Exactly solvable pieces for the spin-1 Heisenberg model on the plaquette square lattice, J = (1, −2/3)

Spins 1 sit on the infinite plaquette square lattice. Its 2D cell has four sites (A1 to A4), and A2(0,−1) is A2 shifted by (0,−1) cells. Each cell's eight bonds form two symmetry classes:
class 1, J₁ = 1: A1–A2, A1–A4, A2–A3, A3–A4 (making squares)
class 2, J₂ = −2/3: A1–A2(0,−1), A1–A4(−1,0), A2–A3(−1,0), A3–A4(0,1) (making squares)
H = Σ J Sᵢ·Sⱼ counts each bond once, with ħ = 1. Bound the ground-state energy per site, e.

Decimal bounds are rounded outwards (lower ones down, upper ones up). Gaps and percentages come from the printed numbers.

Let cₖ be the mean of ⟨S·S⟩ over class k. The classes have 1 and 1 bonds per site, so e = c₁ − (2/3)c₂. An operator inequality on a small piece, averaged over its symmetry copies, constrains c₁ and c₂ in any state. Minimizing e under such constraints gives a lower bound. A piece's sites are numbered as listed, and a sum of spins shares its letter with its quantum number.

Single bonds allow −2 ≤ c₁, c₂ ≤ 1, so e ≥ −8/3, with the optimum c = (−2, 1).

Stars.
(a) On the two-arm star {A1, A2, A4}, K = S₂+S₃ and T = S₁+K give S₁·K = (1/2)T(T+1) − (1/2)K(K+1) − 1, with minimum −3 at (K, T) = (2, 1) (next −2 at (1, 0), then −1 at (1, 1) and (2, 2)). Its two bonds of class 1 give 2c₁ ≥ −3, which the last optimum's −4 violates.
By c₂ ≤ 1 and (a), e = (2/3)(−c₂) + (1/2)(2c₁) ≥ −2/3 − 3/2 = −13/6, now at c = (−3/2, 1).

Complete multipartite pieces.
(b) On the square {A1, A3, A2, A4} (opposite corners first), K = S₁+S₂, L = S₃+S₄ and T = K+L give K·L = (1/2)T(T+1) − (1/2)L(L+1) − (1/2)K(K+1), with minimum −6 at (K, L, T) = (2, 2, 0) (next −5 at (2, 2, 1)). Its four bonds of class 1 give 4c₁ ≥ −6, which the last optimum's −6 just meets.
They gain nothing, as c = (−3/2, 1) still satisfies all 3 inequalities kept for these pieces. The others are 2c₁ + 2c₂ ≥ −6, from equal weights on the square {A1, A3(−1,0), A2, A4(−1,0)} (opposite corners first); and 4c₂ ≥ −6, from equal weights on the square {A1, A3(−1,−1), A2(0,−1), A4(−1,0)} (opposite corners first).

Trial states give upper bounds.
Put A2 and A4 down and A1 and A3 up, reversing with each step along the first or second axis. Then 4 of 4 and 0 of 4 bonds are antiparallel, so c = (−1, 1) and e ≤ −5/3 < −1.6666.
On each antiparallel bond, with i up and j down, now apply exp(−2iθ SˣᵢSʸⱼ), and write s = sin θ, u = cos θ. These gates commute, and a partner of spin S shortens a site's mean spin by u^(2S). Summing 2S over a site's partners gives m = 4. With g = uᵐ⁻¹, a gated bond's ⟨S·S⟩ is multiplied by gᵢgⱼ + s(gᵢ + gⱼ), and any other's by u^(2S) for each partner that its ends don't share:
  c₁ = −u⁶ − 2su³
  c₂ = u⁸
At s = 0.17, c ≈ (−1.24115, 0.88932) and e ≤ −1.8340.
Or isolate the square {A1, A3, A2, A4}, repeated in every cell. Rotation-averaged ground states make all other bonds vanish. On {A1, A3, A2, A4}, the levels are those of (b). So e ≤ (−6)/4 = −3/2 = −1.5.

Each row keeps the pieces above it, except in the last column. Gaps run from the exact fractions above to the −1.8340 of the gated state, relative to its magnitude.
pieces added | inequalities kept for these pieces (the strongest for each left side) | e ≥ | gap | e ≥ from these and single bonds
single bonds | 4 | −2.6667 | 45% | −2.6667
stars | 5 | −2.1667 | 18% | −2.1667
complete multipartite pieces | 3 | −2.1667 | 18% | −2.1667
The last column also rests on:
  for complete multipartite pieces, e = (2/3)(−c₂) + (1/4)(4c₁) ≥ −2/3 − 3/2 = −13/6
Of the inequalities kept in all rows together, four aren't printed above, as no bound in the table needs them.

So −2.1667 ≤ e ≤ −1.8340. The gated state leaves slack 0.1107 in c₂ ≤ 1 and 0.5177 in (a). Multiplied by 2/3 and 1/2, that is 22% and 78% of the gap of 0.3327. With e ≤ −1.8340, single bonds and the lettered inequalities force −1.500 ≤ c₁ ≤ −1.167; c₂ ≥ 0.501. Separable pairs have c₁ ≥ −1, so there are entangled bonds in class 1.